A one-dimensional mixture of four Bose gases with contact repulsion

Spinless particles fill an infinite line, with ħ = 1, total density 1 and pair potentials λc δ(x − x′). We bound the ground-state energy per particle, E, at λ = 0.05, 0.2, 1 and 5.

Species | Density | Mass | c with A | c with B | c with C | c with D
A (boson) | 0.4 | 1 | 4 | 4 | 0 | 1
B (boson) | 0.1 | 1 | 4 | 4 | 2 | 2
C (boson) | 0.4 | 2 | 0 | 2 | 2 | 1
D (boson) | 0.1 | 4 | 1 | 2 | 1 | 2

Bounds on E and e(γ) are rounded outwards (lower ones down, upper ones up). Gaps come from the printed numbers.

A Lieb–Liniger gas of density n, inverse mass μ and coupling g has the energy density μn³e(γ)/2, with γ = g/(μn). Here e rises from γ at weak coupling to π²/3, and is enclosed from its integral equation, at the unrounded γ. The lowest state of any symmetry is bosonic, so this is a lower bound for any set of species that share μ and g. Split H into such pieces, where the μ's of those that hold a species add to at most its 1/mass, and the g's of those that hold a pair to at most its λc. The pieces' energies add to a lower bound.

λ | Piece | n | μ | g | γ | e(γ) ≥ | Energy
0.05 | ABD | 0.6 | 0.12 | 0.05 | 0.694 | 0.479641 | 0.0062161
0.05 | BCD | 0.6 | 0.127 | 0.05 | 0.656 | 0.458107 | 0.0062834
0.05 | AB | 0.5 | 0.36 | 0.05 | 0.278 | 0.220614 | 0.0049638
0.05 | BC | 0.5 | 0.373 | 0.05 | 0.268 | 0.213815 | 0.0049846
0.05 | A | 0.4 | 0.52 | 0.1 | 0.481 | 0.354114 | 0.0058925
So E ≥ 0.02834. Unused coupling: AB 0.1.
0.2 | ABD | 0.6 | 0.14 | 0.2 | 2.38 | 1.1753 | 0.017771
0.2 | BCD | 0.6 | 0.107 | 0.15 | 2.34 | 1.1614 | 0.013421
0.2 | AB | 0.5 | 0.4 | 0.23 | 1.15 | 0.71045 | 0.017761
0.2 | BC | 0.5 | 0.353 | 0.22 | 1.25 | 0.75421 | 0.016640
0.2 | A | 0.4 | 0.46 | 0.37 | 2.01 | 1.0540 | 0.015515
0.2 | C | 0.4 | 0.04 | 0.03 | 1.88 | 1.0060 | 0.001288
0.2 | D | 0.1 | 0.003 | 0.05 | 167 | 3.2123 | 0.000005
So E ≥ 0.0824. Unused coupling: AB 0.37, BC 0.03, BD 0.05, CD 0.05.
1 | ABD | 0.6 | 0.18 | 0.974 | 9.02 | 2.236 | 0.0435
1 | BCD | 0.6 | 0.07 | 0.42 | 10.0 | 2.310 | 0.0175
1 | AB | 0.5 | 0.46 | 1.6 | 6.96 | 2.037 | 0.0586
1 | BC | 0.5 | 0.29 | 1.006 | 6.94 | 2.035 | 0.0369
1 | A | 0.4 | 0.36 | 1.426 | 9.90 | 2.303 | 0.0265
1 | C | 0.4 | 0.14 | 0.574 | 10.3 | 2.328 | 0.0104
So E ≥ 0.193. Unused coupling: AB 1.426, AD 0.026, BC 0.574, BD 0.606, CD 0.58, DD 0.606.
5 | ABD | 0.6 | 0.11 | 3 | 45.5 | 3.018 | 0.0359
5 | BCD | 0.6 | 0.136 | 3.4 | 41.7 | 2.996 | 0.0440
5 | AB | 0.5 | 0.39 | 7 | 35.9 | 2.952 | 0.0720
5 | BC | 0.5 | 0.364 | 6.56 | 36.0 | 2.954 | 0.0672
5 | A | 0.4 | 0.5 | 10 | 50.0 | 3.042 | 0.0487
5 | D | 0.1 | 0.004 | 3.6 | 9000 | 3.288 | 7×10⁻⁶
So E ≥ 0.267. Unused coupling: AB 10, AD 2, BB 0.04, BC 0.04, BD 3.6, CC 0.04, CD 1.6.

From above, a group of species shares one Lieb–Liniger wavefunction, with μ averaged over its particles and g over its pairs. Groups that overlap are independent, and add the mean field λc n n′ for each two of their species. Separate domains divide the line; n is then the density inside one, and its energy is weighted by its share.

λ | Group | Domain (share) | n | μ | g | γ | e(γ) ≤ | Energy
0.05 | A | 1 (0.84) | 10/21 | 1 | 0.2 | 0.420 | 0.31584 | 0.014324
0.05 | CD | 1 (0.84) | 25/42 | 0.45 | 0.084 | 0.314 | 0.24542 | 0.009782
0.05 | B | 2 (0.16) | 0.625 | 1 | 0.2 | 0.320 | 0.24979 | 0.004879
Mean field adds 0.002381, so E ≤ 0.03137.
0.2 | A | 1 (0.84) | 10/21 | 1 | 0.8 | 1.68 | 0.9336 | 0.04234
0.2 | CD | 1 (0.84) | 25/42 | 0.45 | 0.336 | 1.25 | 0.7578 | 0.03021
0.2 | B | 2 (0.16) | 0.625 | 1 | 0.8 | 1.28 | 0.7691 | 0.01502
Mean field adds 0.00952, so E ≤ 0.0971.
1 | A | 1 (0.74) | 20/37 | 1 | 4 | 7.40 | 2.087 | 0.1220
1 | C | 1 (0.74) | 20/37 | 0.5 | 2 | 7.40 | 2.087 | 0.0610
1 | B | 2 (0.16) | 0.625 | 1 | 4 | 6.40 | 1.972 | 0.0385
1 | D | 3 (0.1) | 1 | 0.25 | 2 | 8.00 | 2.147 | 0.0268
So E ≤ 0.249.
5 | A | 1 (0.74) | 20/37 | 1 | 20 | 37.0 | 2.963 | 0.1731
5 | C | 1 (0.74) | 20/37 | 0.5 | 10 | 37.0 | 2.963 | 0.0866
5 | B | 2 (0.16) | 0.625 | 1 | 20 | 32.0 | 2.916 | 0.0570
5 | D | 3 (0.1) | 1 | 0.25 | 10 | 40.0 | 2.985 | 0.0373
So E ≤ 0.354.

Method | λ = 0.05 | λ = 0.2 | λ = 1 | λ = 5
E ≥, pieces of one species (0.04 s per λ) | 0.01829 | 0.0518 | 0.112 | 0.148
E ≥, pieces of up to two species (0.1 s) | 0.02732 | 0.0799 | 0.187 | 0.257
E ≥, pieces of up to three species (0.2 s) | 0.02834 | 0.0824 | 0.193 | 0.267
E ≥, pieces of up to four species (0.1 s) | 0.02834 | 0.0824 | 0.193 | 0.267
E ≤, all independent | 0.03530 | 0.1199 | 0.453 | 1.849
E ≤, one group | 0.03665 | 0.1258 | 0.423 | 0.878
E ≤, all apart | 0.05949 | 0.1925 | 0.557 | 0.940
E ≤, best grouping | 0.03137 | 0.0971 | 0.249 | 0.354
best gap/upper bound | 9.7% | 15% | 22% | 25%